The transverse-field Ising model on a 10-site fragment of the square lattice, at Γ = 1

With Pauli matrices on 10 sites, H = C − Γ Σ Xᵢ and C = Σ J ZᵢZⱼ over 11 bonds:
J = 1 on 1–2, 1–3, 2–4, 3–4, 3–5, 5–6, 6–7, 7–8, 7–9, 8–10, 9–10
Bound the lowest energy E₀.

Bounds are rounded outwards (lower ones down, upper ones up), and the values g(b) are rounded down before they are summed. Errors come from the printed bounds.

C is least, −11, in 2 configurations, such as {2,3,6,8,9} down. So −11 − 10×1 = −21 ≤ E₀ ≤ −11. Give each site half of its bonds' energy, of size at most ½Σ|J|. Xᵢ anticommutes with that, so E₀ ≥ −8×√(1² + 1²) − 2×√(1² + 1.5²) ≥ −14.920.

No off-diagonal element is positive, so E₀ ≥ min Hψ/ψ over configurations, for any ψ > 0 (Barta). Take ψ = r^(C/2) with r = 0.653. If flipping site i raises C by 2bᵢ, then Hψ/ψ = Σ g(bᵢ) with g(b) = −b/2 − 0.653ᵇ, which is at least −1.779 at b = 3, −1.427 at 2, −1.153 at 1, −1 at 0, −1.032 at −1, −1.346 at −2, −2.092 at −3. The worst configuration at each value of C:
C | configurations | down spins of the worst | Hψ/ψ
−11 | 2 | {2,3,6,8,9} | 2g(3) + 8g(2) ≥ −14.974
−9 | 6 | {1,4,5,6,8,9} | 2g(3) + 6g(2) + 2g(0) ≥ −14.12
−7 | 30 | {1,4,5,7} | 2g(3) + 5g(2) + 2g(0) + g(−2) ≥ −14.039
−5 | 74 | {2,6,8,9} | g(3) + 5g(2) + 3g(0) + g(−3) ≥ −14.006
−3 | 148 | {2,3,6} | g(3) + 5g(2) + g(−1) + 3g(−2) ≥ −13.984
−1 | 252 | {1,4,5} | g(3) + 4g(2) + g(0) + 3g(−2) + g(−3) ≥ −14.617
1 | 252 | {2,3} | g(3) + 3g(2) + g(0) + 4g(−2) + g(−3) ≥ −14.536
3 | 148 | {1,4} | 3g(2) + g(1) + 5g(−2) + g(−3) ≥ −14.256
5 | 74 | {1,3,4,5} | g(2) + 4g(0) + 3g(−2) + 2g(−3) ≥ −13.649
7 | 30 | {2} | g(2) + 2g(0) + 5g(−2) + 2g(−3) ≥ −14.341
9 | 6 | {1…5} | 2g(0) + 6g(−2) + 2g(−3) ≥ −14.26
11 | 2 | {} | 8g(−2) + 2g(−3) ≥ −14.952
So Barta's bound is E₀ ≥ −14.974.

The eigenvector certifies −13.50148 ≤ E₀ ≤ −13.50147. It has mean X ≈ 0.56, and weight ≈ 0.43 on the 2 minima of C. Optimized Barta and Rayleigh bounds, with sizes counted after symmetry, and errors from that upper end relative to the 2.50147 that it gains below −11:
  log ψ ∝ C (1 parameter): −14.966 (59%) and −13.197 (12%)
  a weight per bond (4 parameters): −14.882 (55%) and −13.202 (12%)
  + ZᵢZⱼ at distance 2 (8 parameters): −13.905 (16%) and −13.402 (4.0%)
  + all ZᵢZⱼ (17 parameters): −13.753 (10%) and −13.470 (1.3%)
  + any function of each bᵢ (18 parameters): −13.687 (7.4%) and −13.477 (0.98%)
Minimizing ⟨H⟩ subject only to ⟨O†O⟩ ≥ 0 needs no enumeration. It gives −13.862 (14%; 55 moments) with O spanned by 1 and single Paulis, −13.862 (14%; 88 moments) with bond ZZ too and −13.566 (2.6%; 377 moments, 0.3 s) with all bond strings.

The two simple lower bounds at other fields, each retuned:
Γ | anticommutation ≥ | r | Barta ≥ | E₀ ≤
0.25 | −11.29 | 0.39 | −11.34 | −11.14
3 | −32.01 | 0.8498 | −32.02 | −30.94
10 | −100.63 | 0.9513 | −100.64 | −100.27